Bottom of the lowest band, from local energies, in a hexagonal lattice with space group P6cc

A particle in the infinite continuum has H = −∇² + V, where

V = −C₁ − 0.4 C₂
C₁ = sin 2z
C₂ = [cos(3x − 2y) − cos(3x − y) − cos(2x − 3y) + cos(2x + y) + cos(x − 3y) − cos(x + 2y)] sin z

The coordinates are the phases bᵢ·r of the cell's reciprocal basis, so ∇² = ∂x² + ∂x∂y + ∂y² + 0.5∂z², with energies in units of ħ²b₁²/2m. Reciprocal vectors G = (h, j, l) have integer entries, and |G|² = h² + hj + j² + 0.5l². Bound the least energy E₀, which is measured from V's mean.

Bounds and percentage ranges are rounded outwards (lower limits down, upper ones up). Percentages come from the printed numbers.

Term by term V ≥ −(1×1 + 0.4×6) = −3.4, and subdividing the cell proves V ≥ v = −2.22. To improve on E₀ ≥ −2.22, write H = (∇ + ∇S)†·(∇ + ∇S) + ε, with S real and periodic. Here ε = V + ∇²S − |∇S|² is the local energy of exp(−S). The first term is nonnegative and annihilates exp(−S), so min ε ≤ E₀ ≤ max ε (Barta).

Build S from C₁ and C₂. Each symmetrized wave C below has −∇²C = tC, so its coefficient in ∇Cᵢ·∇Cⱼ is that in CᵢCⱼ times (tᵢ + tⱼ − t)/2.

wave | t | size at most
C₁ | 2 | 1
C₂ | 7.5 | 6
C₃ = cos x + cos y + cos(x − y) | 1 | 3
C₄ = cos 2z | 2 | 1
C₅ = cos(2x − y) + cos(x − 2y) + cos(x + y) | 3 | 3
C₆ = [cos x + cos y + cos(x − y)] cos 2z | 3 | 3
C₇ = [cos(2x − y) + cos(x − 2y) + cos(x + y)] cos 2z | 5 | 3
C₈ = cos(3x − 2y) + cos(3x − y) + cos(2x − 3y) + cos(2x + y) + cos(x − 3y) + cos(x + 2y) | 7 | 6
C₉ = [cos(3x − 2y) − cos(3x − y) − cos(2x − 3y) + cos(2x + y) + cos(x − 3y) − cos(x + 2y)] cos z | 7.5 | 6
C₁₀ = cos 4z | 8 | 1
C₁₁ = [cos(3x − 2y) + cos(3x − y) + cos(2x − 3y) + cos(2x + y) + cos(x − 3y) + cos(x + 2y)] cos 2z | 9 | 6
C₁₂ = [cos(3x − 2y) − cos(3x − y) − cos(2x − 3y) + cos(2x + y) + cos(x − 3y) − cos(x + 2y)] cos 3z | 11.5 | 6
C₁₃ = cos(4x − 2y) + cos(2x − 4y) + cos(2x + 2y) | 12 | 3
C₁₄ = [cos(4x − 2y) + cos(2x − 4y) + cos(2x + 2y)] cos 2z | 14 | 3
C₁₅ = cos 4x + cos 4y + cos(4x − 4y) | 16 | 3
C₁₆ = [cos 4x + cos 4y + cos(4x − 4y)] cos 2z | 18 | 3
C₁₇ = cos(5x − 4y) + cos(5x − y) + cos(4x − 5y) + cos(4x + y) + cos(x − 5y) + cos(x + 4y) | 21 | 6
C₁₈ = [cos(5x − 4y) + cos(5x − y) + cos(4x − 5y) + cos(4x + y) + cos(x − 5y) + cos(x + 4y)] cos 2z | 23 | 6
C₁₉ = cos 5x + cos 5y + cos(5x − 5y) | 25 | 3
C₂₀ = cos(6x − 3y) + cos(3x − 6y) + cos(3x + 3y) | 27 | 3
C₂₁ = [cos 5x + cos 5y + cos(5x − 5y)] cos 2z | 27 | 3
C₂₂ = cos(6x − 4y) + cos(6x − 2y) + cos(4x − 6y) + cos(4x + 2y) + cos(2x − 6y) + cos(2x + 4y) | 28 | 6
C₂₃ = [cos(6x − 3y) + cos(3x − 6y) + cos(3x + 3y)] cos 2z | 29 | 3
C₂₄ = [cos(6x − 4y) + cos(6x − 2y) + cos(4x − 6y) + cos(4x + 2y) + cos(2x − 6y) + cos(2x + 4y)] cos 2z | 30 | 6

C₁² = 1/2 − (1/2) C₁₀, so |∇C₁|² = 1 + C₁₀
C₁C₂ = (1/2) C₉ − (1/2) C₁₂, so ∇C₁·∇C₂ = (1/2) C₉ + (1/2) C₁₂
C₂² = 3/2 − (1/2) C₃ − (3/2) C₄ − (1/2) C₅ + (1/2) C₆ + (1/2) C₇ + (1/2) C₈ − (1/2) C₁₁ − (1/2) C₁₃ + (1/2) C₁₄ − (1/2) C₁₅ + (1/2) C₁₆ + (1/2) C₁₇ − (1/2) C₁₈ − (1/2) C₁₉ − (1/2) C₂₀ + (1/2) C₂₁ + (1/4) C₂₂ + (1/2) C₂₃ − (1/4) C₂₄, so |∇C₂|² = 45/4 − (7/2) C₃ − (39/4) C₄ − 3 C₅ + 3 C₆ + (5/2) C₇ + 2 C₈ − (3/2) C₁₁ − (3/4) C₁₃ + (1/4) C₁₄ + (1/4) C₁₅ − (3/4) C₁₆ − (3/2) C₁₇ + 2 C₁₈ + (5/2) C₁₉ + 3 C₂₀ − 3 C₂₁ − (13/8) C₂₂ − (7/2) C₂₃ + (15/8) C₂₄

For S = s₁C₁ + s₂C₂, ε has mean −s₁² − 11.25 s₂², and its terms include C₁ times −1 − 2 s₁ and C₂ times −0.4 − 7.5 s₂.

The coefficients −0.5 and −4/75 would make ∇²S cancel V. Tuned for a term-by-term estimate, S = −0.34 C₁ − 0.053 C₂ gives
ε = −0.14720125 − 0.32 C₁ − 0.0025 C₂ + 0.0098315 C₃ + 0.02738775 C₄ + 0.008427 C₅ − 0.008427 C₆ − 0.0070225 C₇ − 0.005618 C₈ − 0.01802 C₉ − 0.1156 C₁₀ + 0.0042135 C₁₁ − 0.01802 C₁₂ + 0.00210675 C₁₃ − 0.00070225 C₁₄ − 0.00070225 C₁₅ + 0.00210675 C₁₆ + 0.0042135 C₁₇ − 0.005618 C₁₈ − 0.0070225 C₁₉ − 0.008427 C₂₀ + 0.008427 C₂₁ + 0.004564625 C₂₂ + 0.0098315 C₂₃ − 0.005266875 C₂₄.
The waves add up to at most 1.0903 in size, so E₀ ≥ −1.238.

Tuned for the true minimum, S = −0.35 C₁ − 0.05 C₂ gives
ε = −0.150625 − 0.3 C₁ − 0.025 C₂ + 0.00875 C₃ + 0.024375 C₄ + 0.0075 C₅ − 0.0075 C₆ − 0.00625 C₇ − 0.005 C₈ − 0.0175 C₉ − 0.1225 C₁₀ + 0.00375 C₁₁ − 0.0175 C₁₂ + 0.001875 C₁₃ − 0.000625 C₁₄ − 0.000625 C₁₅ + 0.001875 C₁₆ + 0.00375 C₁₇ − 0.005 C₁₈ − 0.00625 C₁₉ − 0.0075 C₂₀ + 0.0075 C₂₁ + 0.0040625 C₂₂ + 0.00875 C₂₃ − 0.0046875 C₂₄.
Subdivision proves −0.510 ≤ ε ≤ 0.37 everywhere.

Since min ε is concave in S, it can be maximized numerically, and then proved by subdivision. The listed waves join S in order of their terms' sizes in the last ε above. The shortfall is measured from the upper end of −0.2603 ≤ E₀ ≤ −0.2602, which Ritz's method and a Schur complement give in 418 fully symmetric functions (the ground state is positive, so it has that symmetry).

waves in S | rounded coefficients of C₁, C₂ | E₀ ≥ | relative shortfall | time
C₁ and C₂ | −0.35, −0.049 | −0.510 | 96% | 0.2 s
+ C₉, C₁₀ | −0.43, −0.050 | −0.409 | 57% | 0.9 s
+ C₈, C₁₂, C₁₈ | −0.44, −0.052 | −0.380 | 46% | 4.4 s
+ C₃, C₄, C₂₂, C₂₃, C₂₄ | −0.44, −0.052 | −0.346 | 33% | 1.1 s
+ C₅, C₆, C₇, C₁₁, C₁₃, C₁₄, C₁₅, C₁₆, C₁₇, C₁₉, C₂₀, C₂₁ | −0.44, −0.053 | −0.295 | 13% | 1.2 s

The dual of the first row minimizes the energy over densities subject only to the uncertainty relation ⟨−∇²⟩ ≥ ⟨C₁⟩²/⟨1 + C₁₀⟩ and those for other mixtures of C₁ and C₂. These means are uncertified:

mean of | relaxed density | ground state
C₁ | 0.51 | 0.42
C₂ | 0.83 | 0.17
−∇² | 0.33 | 0.22

Second-order perturbation theory gives −1²×(1/2)/2 − 0.4²×(3/2)/7.5 ≈ −0.2820, which is provably too low, by 8.3% to 8.4% of |E₀|.